Is Seidl's plan optimal for four particles with a Lorentzian repulsion?

On a continuous line, the unit cells from x = 0 to 9 have constant densities ρ = A 0.2, B 0.25, C 0.3, D 0.45, E 0.6, F 0.85, G 0.6, H 0.45, J 0.3. Pairs at distance d repel with w = 25/(d² + 25). V is the least mean repulsion of any plan, a joint distribution of the 4 positions with density ρ.

Bounds on V are rounded outwards (lower ones down, upper ones up), and percentages come from the printed numbers. Numbers after “at least” are rounded down, and those after “within” up.

With ∫xρ = 20 and ∫x²ρ ≈ 118.5333, the mean d² of a pair is at most (2/3)(118.5333 − 400/4) ≈ 12.356, which would need a fixed centre of mass. As w is falling and convex in d², V ≥ 4.015.

The running totals of ρ are 0.2, 0.45, 0.75, 1.2, 1.8, 2.65, 3.25, 3.7, 4. Seidl's plan puts particles where they reach t, t + 1, t + 2 and t + 3, for t uniform in (0, 1), moving linearly through
t | positions | repulsion, at the unrounded positions
0 | 0, 3.56, 5.24, 6.58 | 4.070
0.2 | 1, 4, 5.47, 6.92 | 4.297
0.25 | 1.2, 4.08, 5.53, 7 | 4.338
0.45 | 2, 4.42, 5.76, 7.44 | 4.469
0.65 | 2.67, 4.75, 6, 7.89 | 4.556
0.7 | 2.83, 4.83, 6.08, 8 | 4.575
0.75 | 3, 4.92, 6.17, 8.17 | 4.575
0.8 | 3.11, 5, 6.25, 8.33 | 4.556
1 | 3.56, 5.24, 6.58, 9 | 4.469
Integrating over t gives V ≤ 4.423160. The plan would be optimal if w were convex in d, but w is concave below d ≈ 2.89. The tangent at d = 5 stays under w down to 0, and using it on that stretch makes w convex and gives V ≥ 4.193801. The two differ because neighbours come within 1.25.

A plan on cell centres becomes a continuous one, with the same distances, when all particles slide together across their cells. This one gives V ≤ 4.412:
probability | cells | d | repulsion, rounded
0.1 | AEFH | 4, 5, 7, 1, 3, 2 | 0.610 + 0.500 + 0.338 + 0.962 + 0.735 + 0.862 = 4.007
0.1 | AFFG | 5, 5, 6, 0, 1, 1 | 0.500 + 0.500 + 0.410 + 1.000 + 0.962 + 0.962 = 4.334
0.1 | BEFH | 3, 4, 6, 1, 3, 2 | 0.735 + 0.610 + 0.410 + 0.962 + 0.735 + 0.862 = 4.314
0.15 | BEGG | 3, 5, 5, 2, 2, 0 | 0.735 + 0.500 + 0.500 + 0.862 + 0.862 + 1.000 = 4.459
0.05 | CEFH | 2, 3, 5, 1, 3, 2 | 0.862 + 0.735 + 0.500 + 0.962 + 0.735 + 0.862 = 4.656
0.15 | CEFJ | 2, 3, 6, 1, 4, 3 | 0.862 + 0.735 + 0.410 + 0.962 + 0.610 + 0.735 = 4.314
0.1 | CFFJ | 3, 3, 6, 0, 3, 3 | 0.735 + 0.735 + 0.410 + 1.000 + 0.735 + 0.735 = 4.350
0.2 | DDGH | 0, 3, 4, 3, 4, 1 | 1.000 + 0.735 + 0.610 + 0.735 + 0.610 + 0.962 = 4.652
0.05 | DEFJ | 1, 2, 5, 1, 4, 3 | 0.962 + 0.862 + 0.500 + 0.962 + 0.610 + 0.735 = 4.631

For a lower bound, take any plan and round each coordinate up or down at random, independently and without bias, to a mesh of spacing h. That adds a variance of h²/6 on average, so if w″ ≤ κ the repulsion rises by at most κh²/6 for each pair, or κh² in all. Here w″ peaks at d² = 25, and κ = 0.02 suffices. Whatever the plan, each cell's weight goes equally to its ends, giving node occupations m. So for any potential u on the nodes, the rounded plan costs at least the mesh bound, Σmu + min(repulsion − Σu), minimized over all their configurations. For h = 1, with an optimal u rounded:
x = 0, 1, 2, 3, 4, 5, 6, 7, 8, 9: m = 0.1, 0.225, 0.275, 0.375, 0.525, 0.725, 0.725, 0.525, 0.375, 0.15; u = 0, 0.288, 0.613, 0.939, 1.194, 1.295, 1.25, 1.046, 0.722, 0.396
Rounded down, Σmu is 3.9367 and the minimum is 0.4250, with particles at 3, 4, 6 and 9.

Finer meshes, with upper bounds from sliding plans across cells of side h (the best of which stands for V in gap/V), give
h | nodes | mesh bound | κh², rounded up | V ≥ | V ≤ | gap/V | time
1 | 10 | 4.361 | 0.020 | 4.341 | 4.412 | 1.6% | 0.02 s
1/2 | 19 | 4.3805 | 0.0050 | 4.3755 | 4.3926 | 0.39% | 0.03 s
1/4 | 37 | 4.3857 | 0.0013 | 4.3844 | 4.3889 | 0.10% | 0.2 s
1/8 | 73 | 4.38702 | 0.00032 | 4.38670 | 4.38782 | 0.026% | 1 s
1/16 | 145 | 4.387354 | 0.000079 | 4.387275 | 4.387547 | 0.0062% | 16 s

In the finest mesh plan, particles can coincide, and the centre of mass has variance 0.13, against 0.41 in Seidl's. A particle's mean distance to its nearest neighbour, by its cell, is (uncertified)
cell | A | B | C | D | E | F | G | H | J
Seidl's plan | 3.28 | 2.71 | 2.17 | 1.70 | 1.33 | 1.35 | 1.33 | 1.70 | 2.17
mesh plan | 3.88 | 3.22 | 2.38 | 0.51 | 1.23 | 0.74 | 0.55 | 1.71 | 2.95

The best of these bounds are 4.387275 ≤ V ≤ 4.387547, so Seidl's plan is too high by at least 0.81%. Changing the range in w = s/(d² + s), and taking the better of the mesh h = 1/8 and the bounds from Seidl's plan:
s | V ≥ | V ≤ | Seidl's plan | which is
2.25 | 1.6613 | 1.6643 | 1.6643 | within 0.19%, but not proved optimal
9 | 3.2683 | 3.2702 | 3.2753 | too high by at least 0.15%
64 | 5.1497 | 5.1504 | 5.1895 | too high by at least 0.75%
225 | 5.7032 | 5.7036 | 5.7249 | too high by at least 0.37%